A ground-state bootstrap for a spin-½ chain with XXX, XZ and X terms

Each site n ∈ ℤ has a spin ½, with Pauli matrices Xₙ, Yₙ, Zₙ, and

H = Σₙ [XₙXₙ₊₁Xₙ₊₂ + XₙZₙ₊₁ − 0.5 Xₙ].

Without a trial state, bound ⟨XₙXₙ₊₁Xₙ₊₂⟩ and the energy per site, e, in every translation-invariant ground state.

Bounds are rounded outwards (lower ones down, upper ones up). Widths and percentages come from the printed bounds.

A ground state is stationary and no local operator A can lower its energy, so ⟨[H, A]⟩ = 0 and ⟨A†[H, A]⟩ ≥ 0. Here

[H, Xₙ] = 2i(Xₙ₋₁Yₙ),
[H, Yₙ] = 2i(−0.5Zₙ − Xₙ₋₁Xₙ + ZₙZₙ₊₁ + Xₙ₋₂Xₙ₋₁Zₙ + Xₙ₋₁ZₙXₙ₊₁ + ZₙXₙ₊₁Xₙ₊₂),
[H, Zₙ] = 2i(0.5Yₙ − YₙZₙ₊₁ − Xₙ₋₂Xₙ₋₁Yₙ − Xₙ₋₁YₙXₙ₊₁ − YₙXₙ₊₁Xₙ₊₂).

A semidefinite program over locally translation-invariant density matrices on four spins gives only ⟨XₙXₙ₊₁Xₙ₊₂⟩ ≥ −1. Each line adds one equation, or the real part of one inequality, rescaled and with its strings translated to the origin. It was picked for its gain and brevity, from up to 12 violated ones tried at that step. Its value at the previous optimum and the program's new bound follow. Any last steps that gained almost nothing are left out.
- A = Y₁X₂: ⟨2X₁Z₂ − Z₁X₂ + 2Z₁X₃ − 2X₁X₂X₃ + 2X₁X₂Z₃X₄⟩ = 0 (was 2.00), and now ⟨XₙXₙ₊₁Xₙ₊₂⟩ ≥ −0.889.
- A = 3X₁ + Z₁X₂: ⟨X₁ − 12X₁Z₂ − 3Z₁X₂ + 6Z₁X₃ + 6X₁X₂Z₃X₄⟩ ≥ 0 (was −0.33), and now ⟨XₙXₙ₊₁Xₙ₊₂⟩ ≥ −0.883.
- A = X₁Y₂: ⟨2X₁ + X₁Z₂ − 2Z₁X₂ − 2X₁Z₃ − 2X₁Y₂Y₃ − 2X₁Z₂Z₃ − 2X₁Z₂X₃X₄⟩ = 0 (was −0.23), and now ⟨XₙXₙ₊₁Xₙ₊₂⟩ ≥ −0.880.

Starting afresh from ⟨XₙXₙ₊₁Xₙ₊₂⟩ ≤ 1:
- A = 3Z₁ + iY₁Z₂: ⟨11X₁ + 6Z₁ − 24X₁Z₂ − 58X₁X₂X₃ − 12X₁X₂Z₄⟩ ≥ 12 (was −58.00), and now ⟨XₙXₙ₊₁Xₙ₊₂⟩ ≤ 0.197.
- A = Y₁X₂: ⟨2X₁Z₂ − Z₁X₂ + 2Z₁X₃ − 2X₁X₂X₃ + 2X₁X₂Z₃X₄⟩ = 0 (was −2.55), and now ⟨XₙXₙ₊₁Xₙ₊₂⟩ ≤ 0.165.
- A = Y₁Y₂ − 3Z₁X₂: ⟨11X₁ − 6Z₁ − 4X₁Z₂ − 58X₁X₂X₃ + 12X₁X₂Z₄⟩ ≥ 0 (was −12.59), and now ⟨XₙXₙ₊₁Xₙ₊₂⟩ ≤ 0.104.
- A = Z₁ + 3Z₁X₂: ⟨5X₁ − 3X₁X₂ − X₁Z₂ − 6X₁X₃ − 30X₁X₂X₃ − 6X₁X₂X₃X₄⟩ ≥ 0 (was −4.00), and now ⟨XₙXₙ₊₁Xₙ₊₂⟩ ≤ 0.080.

Starting afresh from e ≤ 1.327:
- A = 2Z₁ + 2iY₁Z₂ − Z₁Z₂: ⟨11X₁ + 8Z₁ + 2X₁X₂ − 20X₁Z₂ − 22X₁X₂X₃ + 4X₁X₂Z₃ − 8X₁X₂Z₄ + 4X₁X₂X₃X₄ + 4X₁X₂X₃Z₄⟩ ≥ 10 (was −34.22), and now e ≤ 0.034.
- A = 2X₂ − iX₁Y₂: ⟨X₁ − 14X₁Z₂ − 6X₁X₂X₃⟩ ≥ 8 (was −0.94), and now e ≤ −0.314.
- A = Y₁ + 2iZ₁X₂ + Z₁Y₂: ⟨17X₁ − X₁Z₂ + 2Z₁X₂ + 2X₁Z₃ − 34X₁X₂X₃ + 2X₁Y₂Y₃ − 2X₁Z₂Z₃ + 8X₁X₂X₄ − 8X₁X₂X₃Z₄ − 2X₁Z₂X₃X₄⟩ ≥ 0 (was −11.75), and now e ≤ −0.417.

The state may be averaged over complex conjugation and over the Pauli strings that commute with H, which settles many equations. With the remaining ones that fit the window (for single strings A within it), and the inequalities of all A on k adjacent spins, the bounds are as follows. Widths are those of e, relative to the estimate |e| ≈ 1.32076 from the trial state below.

spins | k | equations | ⟨XₙXₙ₊₁Xₙ₊₂⟩ | e | width / |e| | time
3 | 1 | 1 | −1 to 0.268 | −1.376 to 0.001 | 104% | 0.08 s
4 | 2 | 6 | −0.871 to −0.006 | −1.327 to −0.533 | 60% | 0.1 s
5 | 3 | 28 | −0.863 to −0.265 | −1.32195 to −0.644 | 51% | 2 s
6 | 3 | 120 | −0.8611 to −0.298 | −1.3216 to −0.660 | 50% | 22 s

A matrix-product state of bond dimension 16 has ⟨XₙXₙ₊₁Xₙ₊₂⟩ = −0.8603 and proves e ≤ −1.32076. On five spins:

conditions | ⟨XₙXₙ₊₁Xₙ₊₂⟩
equations only | −0.864 to 0.864
equations, k = 1 | −0.864 to 0.188
equations, k = 2 | −0.864 to −0.040
equations, k = 3 | −0.863 to −0.265
e ≤ −1.32076 only | −0.888 to −0.817
equations, k = 3, e ≤ −1.32076 | −0.8619 to −0.8522

The interval from commutators, of width 0.598, is 8.4 times wider than the one from the trial energy, of width 0.071. On five spins positivity alone gives e ≥ −1.32306, and commutators raise that to −1.32195, closing about 48% of its gap to −1.32076. Without a trial state, the best bounds are −0.8611 ≤ ⟨XₙXₙ₊₁Xₙ₊₂⟩ ≤ −0.298 and −1.3216 ≤ e ≤ −0.660. They come from the first table's row for six spins. The programs' certificates are not printed.